The second electron miniband of a nonpolar ZnO/MgZnO superlattice with six layers in 7.6 nm

At zero in-plane momentum, an electron's envelope u(z) has H = −(d/dz) p (d/dz) + V, with p = (38.1/m) meV nm² for a relative mass m. These model layers repeat without end:

layer | material | d (nm) | V (meV) | m
1 | Mg0.3Zn0.7O | 1 | 420 | 0.3
2 | ZnO | 1.5 | 0 | 0.24
3 | Mg0.3Zn0.7O | 1.2 | 420 | 0.3
4 | ZnO | 1.2 | 0 | 0.24
5 | Mg0.3Zn0.7O | 1.2 | 420 | 0.3
6 | ZnO | 1.5 | 0 | 0.24

Enclose miniband 2 for all Bloch vectors, in meV.

All bounds are rounded outwards (lower ones down, upper ones up). Widths, gaps and percentages come from the printed bounds.

A free (Neumann) cut lets u jump, so it can only lower the levels. A hard (Dirichlet) one forces u = 0, and can only raise them. Neither leaves any dependence on the Bloch vector. Cutting all six interfaces leaves boxes with levels V + p(jπ/d)², from j = 0 if free and j = 1 if hard. Here p ≈ 127.00, 158.75, 127.00, 158.75, 127.00, 158.75 and pπ²/d² ≈ 1253.4, 696.36, 870.44, 1088.1, 870.44, 696.36. Rounded outwards, the free levels start 0, 0, 0 and the hard ones 697, 697, 1089.

Cutting through the middles of layers 1, 3 and 5 leaves three wells.

between layers | lowest free levels ≥ | lowest hard levels ≤
1 and 3 | 139.8, 522.3 | 243.8, 979.6
3 and 5 | 174.0 | 299.2
5 and 1 | 139.8, 522.3 | 243.8, 979.6

Sorted, these put miniband 2 in [139.8, 243.8] and miniband 3 above 174.0, which doesn't separate them.

Each level is certified by a count. A layer's solution with end values u and w gives ⟨H − E⟩ = a(u² + w²) − 2buw, where q = √(|E − V|/p), a = pq cot qd and b = pq/sin qd (hyperbolic if E < V). Adding these forms gives an exact Schur complement, a cyclic matrix in which neighbouring interfaces couple by −b (the last by +b if u is antiperiodic). So the levels below E number Σ ⌊qd/π⌋, over layers with E > V, plus that matrix's negative pivots (Wittrick–Williams).

By Floquet theory the bottom of miniband 2 is the second antiperiodic level. At E = 181.7, with p and q unrounded in the later columns:

layer | E − V | q | qd | a | b
1 | −238.3 | 1.3698 | 1.370 | 197.992 | 94.535
2 | 181.7 | 1.0698 | 1.605 | −5.772 | 169.936
3 | −238.3 | 1.3698 | 1.644 | 187.464 | 69.846
4 | 181.7 | 1.0698 | 1.284 | 50.124 | 177.080
5 | −238.3 | 1.3698 | 1.644 | 187.464 | 69.846
6 | 181.7 | 1.0698 | 1.605 | −5.772 | 169.936

From the interface before layer 1, the diagonal is 192.220, 192.220, 181.692, 237.588, 237.588, 181.692 and the corner entry 169.936. These rounded entries have pivots 192, 146, −16.5, 534, 179, 0.72, of the same signs as the exact ones, so the count is 0 + 1 = 1 and the bottom is above 181.7.

The top of miniband 2 is the second periodic level. At E = 212.3:

layer | E − V | q | qd | a | b
1 | −207.7 | 1.2788 | 1.279 | 189.696 | 98.013
2 | 212.3 | 1.1564 | 1.735 | −30.351 | 186.075
3 | −207.7 | 1.2788 | 1.535 | 178.239 | 73.424
4 | 212.3 | 1.1564 | 1.388 | 33.992 | 186.703
5 | −207.7 | 1.2788 | 1.535 | 178.239 | 73.424
6 | 212.3 | 1.1564 | 1.735 | −30.351 | 186.075

From the interface before layer 1, the diagonal is 159.345, 159.345, 147.888, 212.231, 212.231, 147.888 and the corner entry −186.075. These rounded entries have pivots 159, 99.1, −202, 239, 66.4, −0.32, of the same signs as the exact ones, so the count is 0 + 2 = 2 and the top is below 212.3.

Bisecting on the same count gives the levels for each choice of cut:

cut at | bottom ≥ | top ≤ | excess over the last row's width | time
every interface | 0 | 697 | 2189% | –
every barrier | 139.8 | 243.8 | 242% | 0.3 s
middle of layer 1 only | 156.0 | 212.3 | 85% | 95 ms on average
middle of layer 2 only | 166.3 | 234.5 | 124% | –
middle of layer 3 only | 181.4 | 221.3 | 31% | –
middle of layer 4 only | 181.79 | 212.24 | none to these digits | –
middle of layer 5 only | 181.4 | 221.3 | 31% | –
middle of layer 6 only | 166.3 | 234.5 | 124% | –
no cut | 181.79 | 212.24 | – | 76 ms

With no cut, the bottom is also at most 181.80 and the top at least 212.23, so the width lies in [30.43, 30.45]. Miniband 1 ends in [156.05, 156.06], so the gap below lies in [25.73, 25.75]. Miniband 3 starts in [237.43, 237.44], so the gap above lies in [25.19, 25.21].